Combining N-representability conditions on a budget: 8 electrons in 7 orbitals of thioketene with its C1–C2–S angle at 180°

Thioketene (C₂H₂S, SMILES C=C=S, with its heavy atoms numbered from the left), with its C1–C2–S angle set to 180°. It lies in the xy plane. Bond lengths in Å: C1–C2 1.29; C2–S 1.56. We keep 8 electrons in 7 localized RHF/6-31G orbitals, and freeze the other 22. Filled in the mean field: 1 = σ(C2–S), 2 = πz(C1–C2), 3 = π(C2–S), 4 = pz(S). Empty: 5 = π*(C2–S), 6 = πz*(C1–C2), 7 = σ*(C2–S).

H = Σ h_pq E_pq + ½ Σ (pq|rs)(E_pq E_rs − δ_qr E_ps), where E_pq = a_p†a_q + b_p†b_q, and a and b annihilate up and down electrons. Our bounds are for this finite model, defined by these rounded integrals, with h_pq = h_qp, (pq|rs) = (qp|rs) = (rs|pq) and all others zero. Repulsion integrals under 6 were replaced by their mean field. All energies are in millihartree.
h11 = −3996, h22 = −2660, h33 = −2977, h44 = −2815, h55 = −2848, h66 = −2478, h77 = −2771, h17 = −155, h24 = −236, h26 = 476, h35 = −160, h46 = 1
(11|11) = 688, (11|22) = 369, (11|33) = 446, (11|44) = 406, (11|55) = 481, (11|66) = 413, (11|77) = 572, (22|22) = 467, (22|33) = 282, (22|44) = 241, (22|55) = 377, (22|66) = 458, (22|77) = 326, (33|33) = 409, (33|44) = 372, (33|55) = 396, (33|66) = 310, (33|77) = 422, (44|44) = 442, (44|55) = 331, (44|66) = 277, (44|77) = 407, (55|55) = 482, (55|66) = 403, (55|77) = 445, (66|66) = 475, (66|77) = 372, (77|77) = 534
(12|12) = 21, (13|13) = 49, (14|14) = 32, (15|15) = 32, (16|16) = 29, (17|17) = 124, (24|24) = 13, (25|25) = 11, (26|26) = 133, (27|27) = 11, (34|34) = 18, (35|35) = 111, (36|36) = 6, (37|37) = 24, (45|45) = 9, (46|46) = 41, (47|47) = 24, (56|56) = 15, (57|57) = 34, (67|67) = 23
(11|17) = 75, (11|24) = 49, (11|26) = −128, (11|35) = 57, (11|46) = −11, (22|17) = 83, (22|35) = 94, (22|46) = −68, (33|24) = 24, (33|26) = −69, (33|35) = −16, (33|46) = 22, (44|17) = −49, (44|24) = 19, (44|26) = −52, (44|35) = −55, (44|46) = 58, (55|17) = 77, (55|24) = 28, (55|26) = −90, (55|35) = 77, (55|46) = −19, (66|17) = 88, (66|24) = 8, (66|26) = −19, (66|35) = 88, (66|46) = −59, (77|17) = 38, (77|24) = 37, (77|26) = −108, (77|35) = 18, (77|46) = 13
(12|14) = 18, (12|16) = −23, (12|27) = 14, (12|67) = −20, (13|15) = 22, (13|37) = −7, (13|57) = 36, (14|16) = −15, (14|27) = 8, (14|47) = −19, (14|67) = −19, (15|37) = 19, (15|57) = 23, (16|27) = −17, (16|67) = 23, (17|24) = 12, (17|26) = −43, (17|35) = 89, (17|46) = −46, (23|25) = 7, (23|56) = −7, (24|26) = −39, (24|35) = 9, (25|36) = −6, (25|56) = −10, (26|35) = −27, (26|46) = −8, (27|67) = −15, (34|45) = −10, (34|56) = −8, (35|46) = −50, (36|56) = 6

What is the best lower bound on the energy E of the lowest singlet that we can find, if the conditions that we add to P, Q and G may cost 3000 in all? The variational 2-RDM (two-electron reduced density matrix) lower bound, or bootstrap, is a semidefinite program. Its unknowns are the one- and two-body moments (expectation values), and it minimizes ⟨H⟩ under conditions that the true state meets. The moments that it finds, the minimizer, need not be those of any state. They can be taken real, and averaged over spin rotations and the changes of orbitals' signs that leave H unchanged. We start with the sum rules ⟨N⟩ = 8, ⟨E_pq N⟩ = 8⟨E_pq⟩ and ⟨S²⟩ = 0, and with ⟨O†O⟩ ≥ 0 for every O that removes two electrons (the P condition), adds two (Q) or moves one (G).

For orbital 1, say, α1 = a1†a1, β1 = b1†b1, α1′ = 1 − α1, n1 = E11, m1 = 2 − n1, S1 is its spin, and z1, s1 and d1 project on zero, single and double occupation. A configuration lists the number of electrons in each orbital. The upper bound comes from a truncated configuration-interaction (CI) trial state, here multireference CISD (up to two electrons moved from 2222000, 2022020 or 2202200), at −14772.997. Its main configurations, with their weights rounded down, are 2222000 91.9%, 2022020 2.9%, 2202200 1.7%, 1212101 0.75%, 2211110 0.66%, 2212100 0.44%. We build several such states with the help of full CI, which is affordable here, and pick one with a small error. Full CI also guides the search, by showing how much is left to gain. Numbers are computed in floating point unless they are called proved. Proved bounds are rounded outwards. Unproved energies and gains can be off by 1 in their last digit, as we round them so that they add up. Working uses the printed numbers, an expectation value given without working uses the unrounded moments, and a 0 may be a small number rounded.

P, Q and G give −14780.726, which leaves a gap of 7.729. We show a few of the moments, rounded, in units of 10⁻⁴. We mostly pick ones that differ a lot from the trial state's, or that a test below depends on.
moment | meaning | trial state | minimizer
d6 | πz*(C1–C2) doubly occupied | 341 | 376
m2n5 | holes in πz(C1–C2) times electrons in π*(C2–S) | 61 | 485
m2n6 | holes in πz(C1–C2) times electrons in πz*(C1–C2) | 1304 | 1430
m4n6 | holes in pz(S) times electrons in πz*(C1–C2) | 184 | 400
n5n6 | electrons in π*(C2–S) times electrons in πz*(C1–C2) | 135 | 475
S4·S6 | spin correlation of pz(S) and πz*(C1–C2) | −70 | −68
E53E64 | electrons from π(C2–S) to π*(C2–S) and from pz(S) to πz*(C1–C2) | 1562 | 1973
Against the trial state, the minimizer changes the terms of H that move no electrons by +12.00. Among the others, it saves most on moving two electrons from π(C2–S) and pz(S) to π*(C2–S) and πz*(C1–C2) (−4.10), then a pair from σ(C2–S) to σ*(C2–S) (−2.89), then an electron from π(C2–S) to π*(C2–S) (−1.90).
With K = n5 + n6 + n7 electrons excited, ⟨K(K − 1)⟩/⟨K⟩ would be 1 for double excitations alone. It is 1.06 in the trial state and 1.60 in the minimizer, whose excitations come in larger bunches.

Erdahl's T1 condition is ⟨O†O + OO†⟩ ≥ 0 for any sum O of products of three annihilators. The three-body terms cancel. T2 is like T1, but for products of a creator followed by two annihilators. The negative eigenvalues of the whole T1 matrix, over spin orbitals, add up to −1787 in those units, with most weight on products of the orbitals 256 (15%), 236 (10%), 246 (8%) and 235 (8%). Those of T2 add up to −8498, led by 2†46 (4%), 6†56 (3%), 2†26 (3%) and 6†36 (3%).

To find the numbered tests, we scan thousands of simple inequalities at the minimizer, and pick a few that it breaks, favouring short ones with a large estimated gain.

(1) X = α2′ + α4′ − α6 takes integer values, so X(X − 1) ≥ 0.
⟨½X(X − 1)⟩ = ⟨α6 + α2′α4′ − α2′α6 − α4′α6⟩ = 409 + 49 − 358 − 122 = −22, which is impossible. The trial state gives 7.8. Mixing in 22/29.8 ≈ 74% of the trial state would repair it, so alone it can close at most that much of the gap.

(2) X = m2 + m4 − n6, or 4 less the electrons in πz(C1–C2), pz(S) and πz*(C1–C2), takes integer values, so X² ≥ X.
⟨X⟩ = ⟨m2 + m4 − n6⟩ = 734 + 246 − 817 = 163
⟨X²⟩ = ⟨m2 + m4 + n6 + 2 z2 + 2 z4 + 2 d6 + 2 m2m4 − 2 m2n6 − 2 m4n6⟩ = 734 + 246 + 817 + 2(348) + 2(40) + 2(376) + 2(223) − 2(1430) − 2(400) = 111
⟨½X(X − 1)⟩ = ½(111) − ½(163) = −26, which is impossible. The trial state gives 9.6.

(3) The spin of pz(S) can couple to πz*(C1–C2) only while that holds one electron, and S4·S6 is −¾ in a singlet and ¼ in a triplet. So S4·S6 ≥ −¾ s6.
⟨¾ s6 + S4·S6⟩ = ¾(66) + (−68) = −18.5, which is impossible. The trial state gives 25.4.

(4) W = S4·S6 − S1·S6 vanishes unless πz*(C1–C2) has an unpaired electron. If only orbital 4 has one too, W ≥ −¾, and if only 1 has, W ≥ −¼. If both have, W is 0 in the quartet and ±½√3 in the doublets. So, rounding down, W ≥ −⅞ s6.
⟨⅞ s6 + S4·S6 − S1·S6⟩ = ⅞(66) + (−68) − 16 = −26.25, which is impossible. The trial state gives 38.

T2′ extends T2 by letting each of its two squares add its own single annihilators, on any of the same orbitals, to O. Braces limit O to some orbitals. Three sets in braces give the orbitals for each of O's three factors. We can ask that a few orbitals have a positive reduced density matrix, with only the electron numbers and spins that the other orbitals can complete. Its higher moments are new unknowns, shared with any other condition on those orbitals.
A condition's cost is its number of Lagrange multipliers: one for an equation or inequality, and r(r + 1)/2 for each spin block with r rows, which makes 3724 for P, Q and G. Its least eigenvalue is that of its matrix at the current minimizer, in the moments' units, with a row for each distinct product of operators. Its gain is the rise in the bound when we add it and solve again. A density matrix has a row for each allowed state. Higher moments are chosen to make the least eigenvalue as large as possible, even where kept conditions share them.
These are the candidates, each tried on its own. Some come from the tests. The others are of types drawn at random, with any orbitals picked from many choices for a large estimated gain, at this minimizer or at the one with another candidate added.
condition | cost | least eigenvalue | gain
(a) (1) alone | 1 | – | 0.288
(b) density matrix of {2,4,6} | 105 | −5.5 | 0.792
(c) T2 on {2,3,5,6}†{2,6}{4,6} | 484 | −46 | 0.656
(d) T2′ on {2,4,6} | 606 | −93 | 0.631
(e) T2 on {1,2,4,7}†{1,2}{4,7} | 664 | −39 | 0.512
(f) T2 on {2,3,5,6}†{2,4,6}{2,4,6} | 744 | −60 | 0.908
(g) density matrix of {1,2,6,7} | 902 | −0.91 | 1.221
(h) density matrix of {2,3,5,6} | 902 | −2.1 | 1.149

Do the gains add? We try some pairs.
conditions | cost | sum of their gains | gain together
(a) and (b) | 106 | 1.080 | 0.792
(a) and (d) | 607 | 0.919 | 0.689
(a) and (f) | 745 | 1.196 | 0.908
(a) and (h) | 903 | 1.437 | 1.243
(b) and (e) | 769 | 1.304 | 1.237
(b) and (g) | 1007 | 2.013 | 1.866
(b) and (h) | 1007 | 1.941 | 1.513
(c) and (h) | 1386 | 1.805 | 1.303
(d) and (f) | 1350 | 1.539 | 1.036
(d) and (h) | 1508 | 1.780 | 1.317
(e) and (h) | 1566 | 1.661 | 1.508
(g) and (h) | 1804 | 2.370 | 2.094
Of these pairs, (d) and (f) overlap most, by 0.503. No pair gains much more than its parts.

These are all the combinations that fit the budget and leave no room for another candidate.
conditions | cost | sum of their gains | gain together
(a), (b), (c), (d), (e) and (f) | 2604 | 3.787 | 1.608
(a), (b), (c), (d), (e) and (g) | 2762 | 4.100 | 2.292
(a), (b), (c), (d), (e) and (h) | 2762 | 4.028 | 1.877
(a), (b), (c), (d), (f) and (g) | 2842 | 4.496 | 2.329
(a), (b), (c), (d), (f) and (h) | 2842 | 4.424 | 1.596
(a), (b), (c), (d), (g) and (h) | 3000 | 4.737 | 2.415
(a), (b), (c), (e), (f) and (g) | 2900 | 4.377 | 2.456
(a), (b), (c), (e), (f) and (h) | 2900 | 4.305 | 1.952
(a), (b), (e), (g) and (h) | 2574 | 3.962 | 2.497
(a), (b), (f), (g) and (h) | 2654 | 4.358 | 2.515
(a), (c), (e), (g) and (h) | 2953 | 3.826 | 2.328
(a), (d), (e), (f) and (g) | 2917 | 3.560 | 2.319
(a), (d), (e), (f) and (h) | 2917 | 3.488 | 1.858
We keep (a), (b), (f), (g) and (h). Adding up the separate gains would have chosen (a), (b), (c), (d), (g) and (h), and lost 0.100.

The gap is now 5.214. What is still wrong with the minimizer? The unit is now 10⁻⁵.
moment | meaning | trial state | minimizer
m4 | holes in pz(S) | 1456 | 2094
n5 | electrons in π*(C2–S) | 6080 | 7123
z1 | σ(C2–S) empty | 301 | 448
S1·S5 | spin correlation of σ(C2–S) and π*(C2–S) | 190 | 327
E53E64 | electrons from π(C2–S) to π*(C2–S) and from pz(S) to πz*(C1–C2) | 15622 | 18670
Against the trial state, the minimizer changes the terms of H that move no electrons by +9.66. Among the others, it saves most on moving two electrons from π(C2–S) and pz(S) to π*(C2–S) and πz*(C1–C2) (−3.05), then two electrons from σ(C2–S) and π(C2–S) to π*(C2–S) and σ*(C2–S) (−2.12), then an electron from π(C2–S) to π*(C2–S) (−1.72).
⟨K(K − 1)⟩/⟨K⟩ is 1.24, against 1.06 in the trial state.

The negative eigenvalues of T1 add up to −5776, led by 256 (11%), 467 (7%), 347 (7%) and 456 (6%). Those of T2 add up to −31547, led by 5†37 (3%), 3†15 (2%), 5†47 (2%) and 1†46 (2%).

(5) The spin of π*(C2–S) can couple to σ(C2–S) only while that holds one electron. So S1·S5 ≤ ¼ s1.
⟨¼ s1 − S1·S5⟩ = ¼(1184) − 327 = −31, which is impossible. The trial state gives 108.

(6) This tests the amplitude for moving two electrons from σ(C2–S) and π*(C2–S) to π(C2–S) and σ*(C2–S) with the T2 operators u = b1†a1a7, v = b2†a2a7 and w = b3†a1a5, writing (u,v) for ⟨u†v + vu†⟩.
(u,u) = ⟨α1β1′α7 + α1′β1α7′⟩ = ⟨α1′ − α1′β1′ − α1′α7 + β1′α7⟩ = 1040 − 448 − 934 + 478 = 136
(v,v) = ⟨α2β2′α7 + α2′β2α7′⟩ = ⟨α2′ − α2′β2′ − α2′α7 + β2′α7⟩ = 3590 − 3164 − 111 + 138 = 453
(w,w) = ⟨α1β3′α5 + α1′β3α5′⟩ = ⟨α1′ − α1′β3′ − α1′α5 + β3′α5⟩ = 1040 − 476 − 335 + 2199 = 2428
(u,v) = ⟨−a1†b2†b1a2⟩ = −129
(u,w) = ⟨−a7†b3†b1a5⟩ = 630
(v,w) = 0
For O = 4u + v − w, (O,O) = 16(136) + 453 + 2428 + 8(−129) − 8(630) − 2(0) = −1015, which is impossible. The trial state gives 1048.

Leaving out each addition in turn would lose 0.000, 0.232, 0.145, 0.919 and 0.186. So (1) could now be dropped. For comparison, P, Q and G would leave 3.794 with all of T1 at a cost of 6958, or 1.399 with all of T2′ at a cost of 74781.

For the conditions that we kept, the Lagrange multipliers write H as a constant plus terms with nonnegative expectation values (a sum-of-squares certificate, too long to print). Rounding them and the trial state, checking in exact arithmetic and rounding the result outwards proves −14778.211 ≤ E ≤ −14772.996.
Evaluating the certificate in the trial state shows where the remaining gap is, rounded so as to add up: 0.177 in P, 1.003 in Q, 2.983 in G, 0.186 in the density matrix of {2,4,6}, 0.179 in T2 on {2,3,5,6}†{2,4,6}{2,4,6}, 0.585 in the density matrix of {1,2,6,7} and 0.101 in the density matrix of {2,3,5,6}. The other condition has under 0.001. Full CI gives −14774.151, so 1.154 of the gap is the trial state's own error.